Magnetization steps of spins 1 on a triangulated polyhedron with 13 vertices

All 13 sites have spin s = 1. H = Σ J Sᵢ·Sⱼ over 33 bonds:
J = 1 on the path 1–2–…–13, 1–3, 1–6, 1–11, 2–4, 2–11, 2–13, 3–5, 3–6, 4–8, 4–9, 4–13, 5–7, 5–8, 6–10, 6–11, 7–10, 8–10, 9–12, 9–13, 10–12, 11–13
Bound the lowest energy E(S) of each total spin. With M the total Sᶻ, which M are provably the ground state's in H − hM?

Bounds on E(S) are rounded outwards (lower ones down, upper ones up), and the largest ε is rounded up. Gaps, steps and percentages come from the printed numbers.

The polarized state has E(13) = 33×1 = 33. A magnon Σ uᵢS⁻ᵢ lowers this by ε if εuᵢ = Σⱼ J sⱼ(uᵢ − uⱼ). Here Σⱼ J sⱼ is 4 on {1,7,12}, 5 on {2,3,5,8,9,13} and 6 on {4,6,10,11}, which leads to ε(ε − 6)³(ε − 7)(ε² − 11ε + 26)(ε³ − 15ε² + 67ε − 86)² = 0. The largest ε is the top root of ε³ − 15ε² + 67ε − 86, just under 7.889 (2-fold). With each spin split into 2s spins 1/2, magnons are bosons whose hard cores and SᶻSᶻ repulsion (J > 0) only raise the energy, so E(13 − k) ≥ 33 − 7.889k, and ε is the saturation field.

For S = 8, split H − 6M into solvable pieces, whose minima add up to a lower bound. S(A) sums the spins on the sites A, and a ⊗ b → c gives the sizes of two spins and of their sum. M′ is a piece's own M:
  S₁·S₂ − 2M′ is least at 1 ⊗ 1 → 1: −1 − 2×1 = −3; likewise S₁·S₃, S₅·S₇, S₇·S₈, S₉·S₁₂ and S₁₂·S₁₃
  0.5 S(1,6,11)² − 2M′ is least at spin 1: 0.5×2 − 2×1 = −1; likewise S(6,7,10)² and S(10,11,12)²
  0.5 S(2,3,4)² − 2M′ is least at spin 1: 0.5×2 − 2×1 = −1; likewise S(4,5,8)² and S(4,9,13)²
  0.5 S(2,11,13)² − 2M′ is least at spin 1: 0.5×2 − 2×1 = −1; likewise S(3,5,6)² and S(8,9,10)²
The pieces' fields total 3×2 = 6 on every site. Subtract the squares' s(s+1) terms, 27. The sum is −6×3 − 3×1 − 3×1 − 3×1 − 27 = −54, so at M = S, E(S) ≥ −54 + 6S.

A moment bound minimizes ⟨H⟩ requiring only ⟨O†O⟩ ≥ 0 for spin polynomials O of a given degree, and that S² acts as S(S+1) in the moments used. From degree 2 it also uses two facts about a sector's lowest state: ⟨[H, Sᵢ·Sⱼ×Sₖ]⟩ = 0, and ⟨[O, [H, O]]⟩ ≥ 0 for O = Σ c Sᵢ·Sⱼ. At S = 8 the sizes are 17 (<0.1 s) and 566 (0.9 s) moments. Certified bounds on E(S), with the pieces retuned for each S:
S | multiplets | magnons ≥ | pieces ≥ | degree 1 ≥ | degree 2 ≥ | trial ≤
12 | 12 | 25.111 | 24.257 | 12.678 | 24.825 | 25.112
11 | 78 | 17.222 | 15.515 | 5.919 | 17.344 | 17.780
10 | 351 | 9.333 | 7.405 | −0.178 | 10.539 | 11.118
9 | 1209 | 1.444 | 0.283 | −5.622 | 4.425 | 5.169
8 | 3354 | −6.445 | −5.770 | −10.435 | −0.975 | −0.269
7 | 7722 | −14.334 | −11.250 | −14.646 | −5.653 | −4.826
6 | 15,015 | −22.223 | −16.500 | −18.283 | −9.654 | −8.663
5 | 24,882 | −30.112 | −20.250 | −21.370 | −13.035 | −11.898
4 | 35,178 | −38.001 | −24.000 | −23.924 | −15.819 | −14.642
3 | 42,042 | −45.890 | −27.000 | −25.955 | −18.015 | −16.888
2 | 41,262 | −53.779 | −29.250 | −27.473 | −19.627 | −18.465
1 | 30,537 | −61.668 | −31.200 | −28.483 | −20.660 | −19.544
0 | 11,298 | −69.557 | −33.000 | −28.986 | −21.121 | −20.049

Relative to the spectrum's width, about 33 + 20.049 = 53.049, the worst gaps to the trial energies are 93% for magnons (at S = 0), 24% for pieces (at S = 0), 23% for degree 1 (at S = 12) and 2.2% for degree 2 (at S = 4).

M = S is lowest wherever its trial energy − hS is below the lower bound − hS′ of every other spin S′. That proves these steps below saturation:
  M = 11 between h = 17.78 − 10.539 = 7.241 and 25.111 − 17.78 = 7.331
  M = 12 between h = 25.112 − 17.344 = 7.768 and 33 − 25.112 = 7.888
The widest of these, at 12/13 of the full M, spans 1.5% of the saturation field. The table leaves M = 0, 1, 2, 3, 4, 5, 6, 7, 8, 9 and 10 undecided.